Raising a lower bound with T1 and T2 operators, a few at a time: 8 electrons in 7 orbitals of triplet methylnitrene with its C–H5 bond stretched to 1.50 Å

Triplet methylnitrene (CH₃N, SMILES C[N]), with its C–H5 bond stretched from 1.10 to 1.50 Å. Its heavy atoms lie in the xy plane. Bond lengths in Å: C–H4 1.10. We keep 8 electrons in 7 localized ROHF/cc-pVDZ orbitals of the triplet, and freeze the other 8. Filled in the mean field: 1 = σ(C–H4), 2 = sp(N), 3 = σ(C–H5). Half filled: 4 = px(N), 5 = pz(N). Empty: 6 = σ*(C–H5), 7 = σ*(C–H4).

Let a_p and b_p remove an up and a down electron from orbital p, and E_pq = a_p†a_q + b_p†b_q. Then H = Σ h_pq E_pq + ½ Σ (pq|rs) (E_pq E_rs − δ_qr E_ps) is defined by these rounded integrals, with h_pq = h_qp and (pq|rs) = (qp|rs) = (rs|pq). Any others are set to zero. That can drop small repulsion integrals, apart from their mean field, which we add to h. With that and the rounding, this H is only a model of the active space. Energies are in millihartree.
h11 = −3223, h22 = −3619, h33 = −2879, h44 = −3314, h55 = −3352, h66 = −2484, h77 = −2340, h12 = 9, h13 = −91, h14 = −73, h15 = −150, h16 = −45, h17 = −268, h23 = 10, h24 = 3, h26 = −19, h34 = 256, h36 = −328, h37 = −47, h46 = −187, h47 = 40, h57 = 91, h67 = 34
(11|11) = 680, (11|22) = 259, (11|33) = 367, (11|44) = 297, (11|55) = 311, (11|66) = 397, (11|77) = 622, (22|22) = 758, (22|33) = 251, (22|44) = 606, (22|55) = 624, (22|66) = 266, (22|77) = 260, (33|33) = 541, (33|44) = 308, (33|55) = 283, (33|66) = 525, (33|77) = 369, (44|44) = 624, (44|55) = 577, (44|66) = 320, (44|77) = 295, (55|55) = 657, (55|66) = 297, (55|77) = 308, (66|66) = 552, (66|77) = 402, (77|77) = 620
(13|13) = 16, (15|15) = 20, (16|16) = 20, (17|17) = 147, (24|24) = 95, (25|25) = 99, (34|34) = 39, (36|36) = 144, (37|37) = 15, (45|45) = 31, (46|46) = 36, (57|57) = 15, (67|67) = 21
(11|14) = −29, (11|15) = −57, (11|36) = 108, (11|37) = 24, (11|47) = 15, (11|57) = 28, (22|14) = 26, (22|15) = 53, (22|17) = 25, (22|26) = 19, (22|34) = −83, (22|36) = 25, (22|46) = 93, (22|47) = −26, (22|57) = −54, (22|67) = −16, (33|13) = 24, (33|16) = 22, (33|17) = 76, (33|34) = 52, (33|46) = −40, (44|14) = 27, (44|15) = 45, (44|17) = 35, (44|34) = −79, (44|36) = 23, (44|46) = 80, (44|47) = −22, (44|57) = −41, (44|67) = −16, (55|14) = 23, (55|15) = 54, (55|17) = 30, (55|34) = −77, (55|36) = 40, (55|46) = 77, (55|47) = −19, (55|57) = −49, (55|67) = −16, (66|13) = 19, (66|16) = 17, (66|17) = 93, (66|34) = 44, (66|36) = 23, (66|46) = −39, (77|14) = −25, (77|15) = −49, (77|36) = 112, (77|37) = 18, (77|47) = 16, (77|57) = 30
(13|16) = 17, (15|17) = 16, (16|67) = 17, (17|36) = 44, (17|57) = −25, (23|24) = −16, (24|26) = 25, (25|27) = −16, (34|36) = −31, (34|46) = −33, (36|46) = 33, (37|67) = 16

E₀ is the lowest energy of this finite-basis H for 8 electrons with total spin 1. ⟨H⟩ is linear in the moments γ_pq = ⟨E_pq⟩ and Γ(pq|rs) = ⟨E_pq E_rs⟩ − δ_qr γ_ps, the spin-free one- and two-electron reduced density matrices (RDMs). As H is real, we can take the state to be real, with γ_pq = γ_qp and Γ(pq|rs) = Γ(rs|pq) = Γ(qp|sr). Minimizing ⟨H⟩ over all values of the moments that meet a chosen set of necessary conditions is a semidefinite program, and gives a lower bound (the variational 2-RDM method, or bootstrap).

Our operators are the excitations E_pq, the triplet excitations M_pq = √6 b_p†a_q, the singlet pairs S_pq = b_q a_p + b_p a_q, the triplet pairs T_pq = √6 a_q a_p, the hole pairs S† and T†, and c_p = √2 a_p and c†. The square roots only clear fractions. Averaging a state over all directions of its spin leaves γ and Γ unchanged, so we always do so, for trial states too. Then γ and Γ determine the averages of our operators' products, through ⟨a_p†a_q⟩ = γ_pq/2, ⟨a_p†b_r†b_s a_q⟩ = [2Γ(pq|rs) + Γ(ps|rq)]/6 and ⟨a_p†a_r†a_s a_q⟩ = [Γ(pq|rs) − Γ(ps|rq)]/6, and the same with a and b exchanged.

The N-representability conditions that we impose are:
- Sum rules, two for the number of electrons and one for the total spin: Σ γ_pp = 8, Σ_r Γ(pq|rr) = 7γ_pq and Σ Γ(pq|qp) = −20.
- The square O†O has ⟨O†O⟩ ≥ 0 for every real combination O of the operators in a chosen basis, so that their moment matrix ⟨A†B⟩ is positive semidefinite. It has a block for each type of operator, and the constant 1 counts as type E. Complete blocks give the P (S, T), Q (S†, T†) and G (E, M) conditions.

For a cubic operator O, the three-body terms cancel in the anticommutator {O†, O} = O†O + OO†, which we take as its square. So ⟨{O†, O}⟩ ≥ 0 is one more condition on the same moments (Erdahl). Cubic operators in the basis get blocks of their own, with entries ⟨{A†, B}⟩. The blocks Ec and Ma hold the products E_pq c_r (spin 1/2) and M_pq a_r (spin 3/2), and if complete they give the T2 condition. Sc and Ta hold S_pq c_r (spin 1/2) and T_pq a_r (spin 3/2), and give T1. Not all are independent, as S_pq c_r + S_qr c_p + S_rp c_q = 0. As in the T2′ condition, block Ec can also take linear operators L′ and L″, through ⟨(O + L′)†(O + L′) + (O + L″)(O + L″)†⟩ ≥ 0. We still write this as ⟨{O†, O}⟩, counting L′ and L″ among O's terms and marking them, as in c1′ and c1″.

This H is small enough to diagonalize, so we do that first. To make a trial state, we take the main kets of the exact lowest state, and optimize and round their amplitudes. This trial state, which we don't normalize, gives an upper bound. In its kets, pq creates the singlet pair a_p†b_q† + a_q†b_p†, pp creates a_p†b_p†, and a lone p creates a_p†.
ψ = 500|11 22 33 4 5⟩ − 71|11 22 66 4 5⟩ − 44|11 22 46 3 5⟩ − 42|22 33 77 4 5⟩ + 21|11 22 44 5 6⟩ + 20|11 22 66 3 5⟩ − 18|11 22 36 4 5⟩ + 17|11 22 44 3 5⟩ + 16|11 22 33 5 6⟩ − 10|11 33 44 5 6⟩ − 10|17 22 36 4 5⟩ + 10|22 33 77 1 4⟩ + 7|22 33 55 4 7⟩ + 7|22 66 77 4 5⟩ + 6|11 33 44 2 5⟩ − 5|11 33 55 4 7⟩ − 5|22 33 66 4 5⟩ + 4|11 22 35 4 6⟩ − 4|13 22 66 4 5⟩ + 4|14 22 33 5 6⟩ + 4|22 46 77 3 5⟩ − 3|11 22 77 4 5⟩ + 2|13 22 44 5 6⟩ − 2|13 22 77 4 5⟩ − 2|22 33 44 1 5⟩ + 2|22 36 77 4 5⟩ − 2|22 44 77 5 6⟩ − 2|22 66 77 3 5⟩ − |11 22 67 4 5⟩ − |11 33 66 4 5⟩ − |11 44 66 3 5⟩ + |17 22 44 5 6⟩ − |17 22 66 3 5⟩ − |22 33 67 4 5⟩ − |22 33 77 1 5⟩ − |22 33 77 5 6⟩ + |22 34 77 1 6⟩ − |22 44 77 3 5⟩ − |22 55 66 4 7⟩ − |22 66 77 1 4⟩ + |33 44 77 5 6⟩
Its energy is U ≈ −15547.466, and its correlation energy, counted from its first ket, is 45. The orbitals hold 1.98, 2.00, 1.94, 1.00, 1.00, 0.06 and 0.02 electrons. By the gap we mean U minus the lower bound, and by a gain or loss a rise or fall of the lower bound. We also use E₀ to judge our progress and decide when to stop.

We start with every linear and quadratic operator in the basis. The bound is then −15555.01.

At each step we look for single operators or small groups that would rule out the current minimizer, and shortlist them, mainly by cheap estimates that use ψ. We try each candidate by solving again, and keep the one that raises the bound most per operator. Those that we show or work through are picked afterwards: the winner, and a sample that favours large gains and violations. Choices are made before rounding, and ties or very near ties are broken arbitrarily. Gains, losses and computed bounds follow from the rounded gaps, so a very small gain or loss shows as zero. Moments, matrix entries, weights and other diagnostics are each rounded from unrounded values, so they can disagree in the last digits, or show as zero when small. Numbers are computed in floating point unless they are called proved. Proved bounds are rounded outwards, and the windows between them come from the printed numbers, as do percentages. By the minimizer we mean the optimal moments, taken near their analytic centre if they aren't unique.

The dual solution is a certificate: it writes ⟨H⟩ as the bound plus nonnegative terms, such as weighted squares. A term's slack is its value in ψ, so the slacks add up to the gap and show where the bound, or ψ, falls short. In a tight certificate, an operator's square can therefore have a large weight only if the operator nearly annihilates ψ. A certificate's split into squares isn't unique, so squares that we quote in different places can come from different splits. In tables, O combines the new operators, and perhaps some already in the basis, so that its square has a negative average at the minimizer.

Step 1. The gap is 7.54. We try 19 candidates, and show 7.
Slack in each block or other part of the certificate, leaving out any that rounds to zero: E 3.3, M 2.0, S 0.8, S† 1.3, T† 0.1.
Terms with most slack, taking at most one from each block: the square of E17 + 0.67 E36 − 0.46 E34 + 0.53 + … with weight 86 has 0.7; the square of M36 − 0.25 M77 − 0.23 M11 + 0.16 M66 + … with weight 72 has 0.7; the square of S22† − 0.97 S36† − 0.68 S35† − 0.64 S11† + … with weight 18 has 0.33.
add | O | ⟨{O†, O}⟩ | in ψ | gain
E33c5, E35c3 | E35c3 + 0.5 E33c5 | −0.046 | 0.015 | 0.40
E53c6 | E53c6 | −0.043 | 0.010 | 0.38
M33a4 | M33a4 | −0.034 | 0.027 | 0.18
M64a6 | M64a6 | −0.038 | 0.025 | 0.25
S35c6 | S35c6 | −0.045 | 0.010 | 0.40
S35c6, S56c3 | S35c6 − S56c3 | −0.18 | 0.031 | 0.92
T34a6 | T34a6 | −0.055 | 0.0023 | 1.36
We keep T34a6, which takes three electrons from σ(C–H5), px(N) and σ*(C–H5).

Step 2. The gap is 6.18. We try 48 candidates, and show 6.
Gains from some candidates: E43c3, E43c6 and E46c6 → 0.05; M11a4 and M11a5 → 0.07; S33c4, S34c6, S46c3 and S66c4 → 0.68; S35c6 and S56c3 → 0.18; T13a6 → 0.06; T14a7 and T15a7 → 0.33.
A larger group can help where its members can't. So when progress is slow, we may also add many of a block's operators at once, and repeatedly drop those that the certificate needs least. Of the groups along the way that are small enough for one step (never over 14) and keep over 15% of the gain that the pruning starts with, we take the one that gains most per operator. Blocks that are hardly violated or lack fewer than four operators are left out. A dash means that the operators added gain too little to be worth pruning, or that pruning left no such group. In blocks Ec, Ma and Sc the pruning starts from only 64 of the missing operators.
block | lowest eigenvalue if complete | missing operators | gain from all | group left by pruning | its gain | per operator
Ec | −0.082 | 357 | 5.84 | E33c6, E35c3, E43c3, E43c6, E45c4, E46c3, E46c6, E55c3, E65c6, c5′, c5″ | 1.09 | 0.10
Ma | −0.045 | 147 | 2.71 | M33a4, M33a6, M43a4, M63a4, M64a6 | 0.71 | 0.14
Sc | −0.089 | 147 | 4.19 | S33c4, S34c6, S35c6, S46c3, S56c3, S66c4 | 1.05 | 0.18
Ta | −0.031 | 34 | 0.49 | T14a7, T15a7 | 0.33 | 0.17
We keep S33c4, S34c6, S35c6, S46c3, S56c3 and S66c4.

Step 3. The gap is 5.13. We try 49 candidates, and show 7.
Slack by part: E 2.5, M 0.6, S 0.5, S† 1.1, T 0.1, Sc 0.2, Ta 0.1.
Terms with most slack: the square of E46 − 0.98 E34 − 0.93 E11 + 4.93 + … with weight 26 has 0.9; the square of S22† + 0.29 S11† + 0.15 S55† + 0.13 S44† + … with weight 140 has 0.35.
The minimizer has Γ(11|15) = 0.008 (0.000 in ψ; coefficient −114 in ⟨H⟩, counting every term with this moment) and Γ(55|77) = 0.023 (0.016 in ψ). For A = M51a7 and B = M11a7,
⟨{A†, A}⟩ = 3γ55 − 2Γ(11|55) + Γ(11|77) − Γ(15|51) − Γ(17|71) − 2Γ(55|77) − Γ(57|75) = 0.001
⟨{A†, B}⟩ = 3γ15 − 3Γ(11|15) − 2Γ(15|77) − Γ(17|75) = −0.0073, ⟨{B†, B}⟩ = 3γ11 − 3Γ(11|11) − Γ(11|77) − 2Γ(17|71) = 0.003
So O = A + 0.8B has ⟨{O†, O}⟩ = −0.0088, against 0.0040 in ψ.
Adding M11a7 and M51a7 gains 0.02, though neither helps alone.
Other candidates:
add | O | ⟨{O†, O}⟩ | in ψ | gain
E41c7, E47c1, E51c7 | E47c1 + 0.8 E51c7 − 0.7 E41c7 | −0.030 | 0.0045 | 0.06
S15c7, S47c1 | S47c1 + 0.5 S15c7 | −0.015 | 0.0031 | 0.05
S33c6 | S33c6 + 0.7 S34c6 − 0.5 S46c3 + 0.13 S66c4 | −0.013 | 0.0083 | 0.09
S47c1, S57c1 | S47c1 − 0.5 S57c1 | −0.013 | 0.0031 | 0.04
T14a7, T15a7 | T15a7 + 0.7 T14a7 | −0.019 | 0.0021 | 0.11
T15a7 | T15a7 | −0.0050 | 0.0012 | 0.01
We keep S33c6, which takes three electrons from σ(C–H5) and σ*(C–H5). Since S33c6 takes an electron from the nearly empty σ*(C–H5), and its adjoint puts an electron into the nearly full σ(C–H5), both nearly annihilate ψ, and its square averages to only 0.014 there. The new certificate has S33c6 in the square of S34c6 − 0.81 S46c3 + 0.28 S33c6 + 0.13 S66c4 + …, with weight 18, and its cross terms with S33c6 supply 54 of the coefficient 104 of Γ(33|34) in ⟨H⟩.

Step 4. The gap is 5.04. We try 29 candidates, and show 9.
(a) The minimizer has γ46 = −0.063 (−0.046 in ψ; coefficient −374 in ⟨H⟩) and γ66 = 0.067 (0.059 in ψ). For A = S66c3, B = S46c3, C = S34c6 and D = S33c4,
⟨{A†, A}⟩ = 8 − 4γ33 − 8γ66 + 4Γ(33|66) + 4Γ(66|66) = 0.030
⟨{A†, B}⟩ = −4γ46 + 2Γ(33|46) + 4Γ(46|66) = 0.0144, ⟨{B†, B}⟩ = 4 − 2γ33 − 2γ44 − 2γ66 + Γ(33|44) + Γ(33|66) + 2Γ(44|66) + 2Γ(46|64) = 0.052
⟨{A†, C}⟩ = 2γ46 − 2Γ(33|46) − 2Γ(34|63) − 2Γ(46|66) = −0.011, ⟨{B†, C}⟩ = −2 + γ33 + γ44 + γ66 − Γ(33|44) − Γ(34|43) + Γ(36|63) − Γ(44|66) − Γ(46|64) = −0.043, ⟨{C†, C}⟩ = 4 − 2γ33 − 2γ44 − 2γ66 + 2Γ(33|44) + Γ(33|66) + 2Γ(34|43) + Γ(44|66) = 0.044
⟨{A†, D}⟩ = −4Γ(36|46) = 0.155, ⟨{B†, D}⟩ = 2γ36 − 2Γ(33|36) − 2Γ(34|46) − 2Γ(36|44) = −0.350, ⟨{C†, D}⟩ = 2γ36 − 2Γ(33|36) + 2Γ(34|46) = 0.326, ⟨{D†, D}⟩ = 8 − 8γ33 − 4γ44 + 4Γ(33|33) + 4Γ(33|44) = 3.93
So O = A − 0.7B + 0.5C − 0.15D has ⟨{O†, O}⟩ = −0.015, against 0.0092 in ψ.
Adding S66c3 gains 0.15.
(b) The minimizer has Γ(11|15) = 0.008 (0.000 in ψ; coefficient −114 in ⟨H⟩) and Γ(11|14) = 0.014 (0.005 in ψ; coefficient −58 in ⟨H⟩). For A = M51a7, B = M11a7 and C = M41a7,
⟨{A†, A}⟩ = 3γ55 − 2Γ(11|55) + Γ(11|77) − Γ(15|51) − Γ(17|71) − 2Γ(55|77) − Γ(57|75) = 0.001
⟨{A†, B}⟩ = 3γ15 − 3Γ(11|15) − 2Γ(15|77) − Γ(17|75) = −0.008, ⟨{B†, B}⟩ = 3γ11 − 3Γ(11|11) − Γ(11|77) − 2Γ(17|71) = 0.004
⟨{A†, C}⟩ = 3γ45 − 2Γ(11|45) − Γ(14|51) − 2Γ(45|77) − Γ(47|75) = −0.011, ⟨{B†, C}⟩ = 3γ14 − 3Γ(11|14) − 2Γ(14|77) − Γ(17|74) = −0.006, ⟨{C†, C}⟩ = 3γ44 − 2Γ(11|44) + Γ(11|77) − Γ(14|41) − Γ(17|71) − 2Γ(44|77) − Γ(47|74) = 0.010
So O = A + 0.7B + 0.7C has ⟨{O†, O}⟩ = −0.025, against 0.0048 in ψ.
Adding M11a7, M41a7 and M51a7 gains 0.13, though none of them helps alone.
Gains from other candidates: S13c6 → 0.05; S14c6 → 0.04; S16c3 → 0.02; S37c4 → 0.02; S44c6 → 0.06; T13a7, T14a7 and T15a7 → 0.14; T14a7 and T15a7 → 0.12.
We keep S66c3, which takes three electrons from σ(C–H5) and σ*(C–H5). Since S66c3 takes an electron from the nearly empty σ*(C–H5), and its adjoint puts an electron into the nearly full σ(C–H5), both nearly annihilate ψ, and its square averages to only 0.012 there. The new certificate has S66c3 in the square of S34c6 − 0.93 S46c3 + 0.41 S33c6 + 0.37 S66c3 + …, with weight 18, and its cross terms with S66c3 supply −53 of the coefficient −80 of Γ(33|46) in ⟨H⟩.

Step 5. The gap is 4.89. We try 48 candidates, and show 8.
The minimizer has Γ(35|54) = 0.000 (0.010 in ψ; coefficient 0 in ⟨H⟩) and Γ(55|66) = 0.066 (0.059 in ψ). For A = E53c6 and B = E54c6,
⟨{A†, A}⟩ = 2γ55 + Γ(33|66) + 2Γ(35|53) − Γ(55|66) = 0.008
⟨{A†, B}⟩ = Γ(34|66) + 2Γ(35|54) = −0.024, ⟨{B†, B}⟩ = 2γ55 + Γ(44|66) + 2Γ(45|54) − Γ(55|66) = 0.009
So O = A + B has ⟨{O†, O}⟩ = −0.031, against 0.027 in ψ.
Adding E53c6 and E54c6 gains 0.06, though neither helps alone.
Other candidates:
add | O | ⟨{O†, O}⟩ | in ψ | gain
M11a7, M41a7, M51a7 | M51a7 + 0.8 M11a7 + 0.7 M41a7 | −0.027 | 0.0051 | 0.15
S13c6 | S35c6 − 0.6 S13c6 | −0.012 | 0.018 | 0.04
S22c3 | S46c3 − 0.8 S34c6 + 0.12 S33c4 − 0.12 S66c4 + 0.03 S22c3 | −0.0047 | 0.0054 | 0.10
S33c5 | S56c3 − 0.8 S35c6 + 0.06 S33c5 | −0.013 | 0.012 | 0.04
S44c1 | S46c3 − 0.8 S34c6 + 0.3 S44c1 + 0.12 S33c4 − 0.12 S66c4 | −0.0035 | 0.0062 | 0.02
S45c6 | S35c6 + 0.8 S45c6 | −0.013 | 0.021 | 0.05
T15a7 | T15a7 | −0.0057 | 0.0012 | 0.02
We keep S22c3, which takes three electrons from sp(N) and σ(C–H5). The new certificate has S22c3 in the square of S34c6 − 0.96 S46c3 + 0.41 S33c6 − 0.025 S22c3 + …, with weight 19.

Step 6. The gap is 4.79. We try 49 candidates, and show 7.
Gains from some candidates: E53c6 and E54c6 → 0.06; S11c6 → 0.05; S13c6, S36c7 and S45c6 → 0.09; S45c6 → 0.05; S66c5 → 0.04; T14a7 and T15a7 → 0.13; T15a7 → 0.02.
We again add many operators at once and prune them. In blocks Ec, Ma and Sc the pruning starts from only 64 of the missing operators.
block | lowest eigenvalue if complete | missing operators | gain from all | group left by pruning | its gain | per operator
Ec | −0.050 | 357 | 4.45 | E35c3, E45c4, E65c6, c5′, c5″ | 0.29 | 0.058
Ma | −0.027 | 147 | 2.07 | M11a7, M33a4, M33a6, M34a6, M41a7, M43a4, M44a6, M51a7, M63a4, M63a6, M64a6, M71a7 | 0.88 | 0.073
Sc | −0.047 | 138 | 2.80 | S11c7, S13c7, S14c7, S15c7, S16c7, S33c7, S36c7, S37c1, S46c7, S47c1, S57c1, S66c1, S67c1, S77c1 | 0.77 | 0.055
Ta | −0.017 | 34 | 0.29 | T14a7, T15a7 | 0.13 | 0.065
We keep M11a7, M33a4, M33a6, M34a6, M41a7, M43a4, M44a6, M51a7, M63a4, M63a6, M64a6 and M71a7.

Step 7. The gap is 3.91. We try 48 candidates, and show 6.
Gains from some candidates: E53c6 and E54c6 → 0.01; M61a6 → 0.04; M71a5 → 0.05; S11c6 → 0.08; S13c6 and S45c6 → 0.01; S14c6, S37c4 and S44c1 → 0.07.
We again add many operators at once and prune them. In blocks Ec, Ma and Sc the pruning starts from only 64 of the missing operators.
block | lowest eigenvalue if complete | missing operators | gain from all | group left by pruning | its gain | per operator
Ec | −0.049 | 357 | 3.57 | – | – | –
Ma | −0.025 | 135 | 1.19 | M11a4, M11a5, M13a7, M16a7, M31a7, M33a7, M61a6, M61a7, M64a7, M74a7, M75a7, M76a7 | 0.57 | 0.048
Sc | −0.046 | 138 | 1.99 | S11c7, S15c7, S33c1, S33c7, S34c1, S36c7, S37c1, S47c1, S57c1, S66c1, S67c1, S77c1, S77c3 | 0.51 | 0.039
Ta | −0.017 | 34 | 0.14 | – | – | –
We keep S11c6, which takes three electrons from σ(C–H4) and σ*(C–H5).

At step 3 we also tried adding many operators at once and pruning them, but got no better small group. With 23 operators added, the bound is −15551.30 and the gap is 3.83. We stop here, after trying two more steps and undoing them, because they gain little per operator. The first one's best candidate, S16c4, would gain only 0.05. Adding many operators at once and pruning them gives no better small group.

Gains from completing one block: Ma → 1.15; Sc → 1.91; Ta → 0.15.
Completing every cubic block would leave a gap of 0.338.

Call an orbital full if it holds over 1.5 electrons in ψ, empty if under 0.5, and otherwise half-full. This is what the bound loses when a whole class of operators is taken out of the basis, leaving aside the constant and any linear operators:
block | takes electrons from | puts them into | operators | loss
Ma | empty, full | full | 2 | 0.42
Ma | full, half-full | full | 1 | 0.57
Ma | empty, half-full | full | 1 | 0.24
Ma | empty, full | half-full | 2 | 0.39
Ma | full, half-full | half-full | 1 | 0.32
Ma | empty, half-full | half-full | 1 | 0.21
Ma | full, half-full | empty | 1 | 0.35
Ma | empty, full | empty | 2 | 0.24
Ma | empty, half-full | empty | 1 | 0.52
Sc | empty, full, full | – | 2 | 0.40
Sc | full, full, full | – | 1 | 0.06
Sc | full, full, half-full | – | 1 | 0.50
Sc | empty, full, half-full | – | 4 | 0.85
Sc | empty, empty, full | – | 1 | 0.31
Sc | empty, empty, half-full | – | 1 | 0.59
Ta | empty, full, half-full | – | 1 | 0.00

The sum-of-squares certificate for the conditions that we chose, rounded to rational numbers and verified in exact arithmetic, proves E₀ ≥ −15551.30. These are some of its main squares:
weight | operator | slack
338 | E11 + 0.99 E77 + 0.54 E66 − 3.12 + … | 0.30
270 | E36 + 0.15 E63 − 0.07 E33 + 0.22 + … | 0.20
129 | E33 + 0.98 E66 + 0.27 E13 − 2.35 + … | 0.34
23 | M33a4 − 0.98 M64a6 − 0.62 M33a6 − 0.53 M63a6 + … | 0.14
21 | S33c6 − 0.73 S46c3 + 0.41 S34c6 + 0.33 S66c3 + … | 0.09
13 | S34c6 + 0.86 S66c3 − 0.4 S46c3 − 0.13 S33c4 + … | 0.06
To see why E36 and E63 go together, note that E36|11 22 66 4 5⟩ = E63|11 22 33 4 5⟩. These kets have amplitudes −71 and 500 in ψ, so they cancel in E36 + 0.14 E63. Its square averages to 0.0067 in ψ, against 0.045 for E36 alone.
The sum E33 + E66 counts the electrons in σ(C–H5) and σ*(C–H5) together, and that number fluctuates much less than its parts: its variance is 0.0066 in ψ, against 0.10 for E33 alone.
Note that S34c6|11 22 46 3 5⟩ = −0.5 S33c4|11 22 33 4 5⟩ and S34c6|11 22 36 4 5⟩ = −0.5 S33c4|11 22 33 4 5⟩. In ψ, |11 22 46 3 5⟩, |11 22 36 4 5⟩ and |11 22 33 4 5⟩ have amplitudes −44, −18 and 500, so they cancel in S34c6 − 0.062 S33c4. Its square averages to 0.016 in ψ, against 0.036 for S34c6 alone.

With the trial state, we have proved −15551.30 ≤ E₀ ≤ −15547.46, a window of 3.84, or 8.5% of ψ's correlation energy. Our earlier diagonalization gave E₀ ≈ −15547.63, so the lower bound is off by 3.67 and the upper by 0.17.